Two-sided bounds on the ionization energies of H₂AlSH

H₂AlSH has a symmetric H₂Al–S unit in the yz plane, with z pointing from Al to S, and H′ turned about z by τ from the +y side. It has Al–H = 1.58 Å, Al–S = 2.20 Å, S–H′ = 1.35 Å, ∠HAlS = 118°, ∠AlSH′ = 95° and τ = 0°. Ĥ is the Coulomb Hamiltonian of 8 electrons (24 more are frozen) in 8 orbitals: 11a′² 12a′² 13a′² 3a″² of Hartree–Fock (RHF) in cc-pVDZ, and the lowest 4 of the 5 virtual combinations closest to the STO-3G space. Its rounded integrals define a finite-basis problem, not the continuum one. Energies are in eV, with totals counted from E(RHF) = −641.228 Eh. The Fock levels are 11a′ −14.38 (47% on S), 12a′ −12.02 (63% on H), 13a′ −11.44 (63% on S), 3a″ −10.41 (94% on S), 4a″ 5.13 (94% on Al), 14a′ 8.26 (55% on Al), 15a′ 10.93 (47% on H′) and 16a′ 12.65 (71% on Al). Percentages are uncertified weights of orbitals on sets of like atoms and, below, of vectors in excitations i → a of the RHF determinant (only the largest are listed).

ψ is the lowest of 924 ¹A′ states (in Cs). Bound the vertical ionization energies I₁ ≤ I₂ ≤ …, counted within each symmetry, to ²A″ and ²A′ states of H₂AlSH⁺ in the same orbitals, with trial spaces of up to n + 1 holes and n particles (1h, 2h1p, …) and sharp floors under higher levels. Bounds are rounded outwards. Widths are taken from the printed bounds; other table entries, intermediate steps and diagnostics use unrounded values.

As exceptions, the intervals for I + ε and comparisons between bounds come from the printed numbers. In the tables, the Ritz value θ₁ is an upper bound, and so is rounded up.

A converged Temple bound fixes ψ's energy at −0.5157. Counted from there, Ritz values θ_j are upper bounds on I_j. Let W be the Gram matrix of their residuals, with W₁₁ = σ₁². Let β_m be level m + 1, rounded down after an untimed diagonalization and proved by a Cholesky factorization, so that I_(m+1) ≥ β_m. If θ_m < β_m, the eigenvalues of the m×m matrix θ_j δ_jk − W_jk/√((β_m − θ_j)(β_m − θ_k)) are lower bounds on I₁ to I_m (Lehmann; Temple for m = 1).

²A″ has 1148 states, beginning with 96% 3a″ hole, 91% 12a′ 13a′ → 4a″, 43% 12a′ 3a″ → 14a′ and 35% 12a′ 3a″ → 14a′, and β₁ = 19.06, β₂ = 19.43 and β₃ = 19.63. The bare 3a″ hole has θ = 10.414 + 0.516, and 41% of its variance is from 2h1p terms; its largest part is 15% 13a′ 3a″ → 14a′. At 4h3p, θ₁ = 9.977, θ₂ = 19.071, W₁₁ = 0.1399, W₂₂ = 0.2226 and |W₁₂| = 3.454×10⁻⁵. Temple gives I₁ ≥ 9.977 − 0.1399/(19.06 − 9.977) ≈ 9.96. For m = 2 the diagonal is 9.977 − 0.1399/9.453 = 9.96 and 19.071 − 0.2226/0.359 = 18.45, and the coupling 3.454×10⁻⁵/√(9.453×0.359) = 1.87×10⁻⁵, so I₁ ≥ 9.96 and I₂ ≥ 18.45.
space | size | ms | θ₁ | σ₁ | I₁ ≥ (m = 1) | I₁ ≥ (m = 2) | I₁ ≥ (m = 3) | I₂ without β₁
1h | 1 | 3 | 10.93 | 4.93 | 7.93 | – | – | –
2h1p | 29 | 6 | 10.34 | 3.39 | 9.01 | – | – | ≤ 19.85
3h2p | 197 | 10 | 10.00 | 1.02 | 9.88 | −12.43 | −292 | [9.88, 19.24]
4h3p | 574 | 47 | 9.977 | 0.374 | 9.961 | 9.961 | 9.962 | [18.45, 19.08]
5h4p | 951 | 180 | 9.9745 | 0.0886 | 9.9735 | 9.9735 | 9.9736 | [19.053, 19.068]
6h5p | 1119 | 270 | 9.9744 | 0.0158 | 9.9742 | 9.9742 | 9.9743 | [19.0669, 19.0671]
At 3h2p, m = 3 is 2500 times looser than Temple.

²A′ has 1204 states, beginning with 94% 13a′ hole, 93% 12a′ hole, 95% 11a′ hole and 80% 12a′ 3a″ → 4a″, and β₁ = 11.60, β₂ = 14.14 and β₃ = 17.59. The bare 13a′ hole has θ = 11.437 + 0.516, and 43% of its variance is from 2h1p terms; its largest part is 17% 11a′² 13a′ → 15a′². At 3h2p, Temple gives I₁ ≥ 11.085 − 0.8892²/(11.60 − 11.085) ≈ 9.54.
space | size | ms | θ₁ | σ₁ | I₁ ≥ (m = 1) | I₁ ≥ (m = 2) | I₁ ≥ (m = 3) | I₂ without β₁ | I₃ without β₂
1h | 3 | 6 | 11.96 | 4.58 | – | 0.36 | 7.60 | [8.40, 12.54] | [9.61, 14.90]
2h1p | 39 | 6 | 11.42 | 3.28 | −47.09 | 5.58 | 9.43 | [9.81, 12.05] | [11.55, 14.47]
3h2p | 215 | 10 | 11.09 | 0.889 | 9.54 | 10.82 | 10.96 | [11.48, 11.63] | [13.90, 14.17]
4h3p | 602 | 44 | 11.072 | 0.360 | 10.825 | 11.028 | 11.051 | [11.575, 11.609] | [14.112, 14.145]
5h4p | 989 | 170 | 11.0694 | 0.0694 | 11.0603 | 11.0678 | 11.0686 | [11.6048, 11.6055] | [14.1410, 14.1430]
6h5p | 1165 | 230 | 11.0694 | 0.0151 | 11.0688 | 11.0692 | 11.0692 | [11.6053, 11.6054] | [14.1428, 14.1429]
At 2h1p, m = 3 is 29 times as tight as Temple.

The best bounds, including those from β, compare with Koopmans' theorem (ε is the Fock level, as rounded) as follows, for the distinct tabulated levels enclosed to within 2 eV:
state | largest part | I | width/I | Koopmans' −ε | I + ε
1 ²A″ | 96% 3a″ hole | [9.9743, 9.9744] | 0.0010% | 10.41 | [−0.4357, −0.4356]
1 ²A′ | 94% 13a′ hole | [11.0692, 11.0694] | 0.0018% | 11.44 | [−0.3708, −0.3706]
2 ²A′ | 93% 12a′ hole | [11.6053, 11.6054] | 0.00086% | 12.02 | [−0.4147, −0.4146]
3 ²A′ | 95% 11a′ hole | [14.1428, 14.1429] | 0.00071% | 14.38 | [−0.2372, −0.2371]
2 ²A″ | 91% 12a′ 13a′ → 4a″ | [19.0669, 19.0671] | 0.0010% | – | –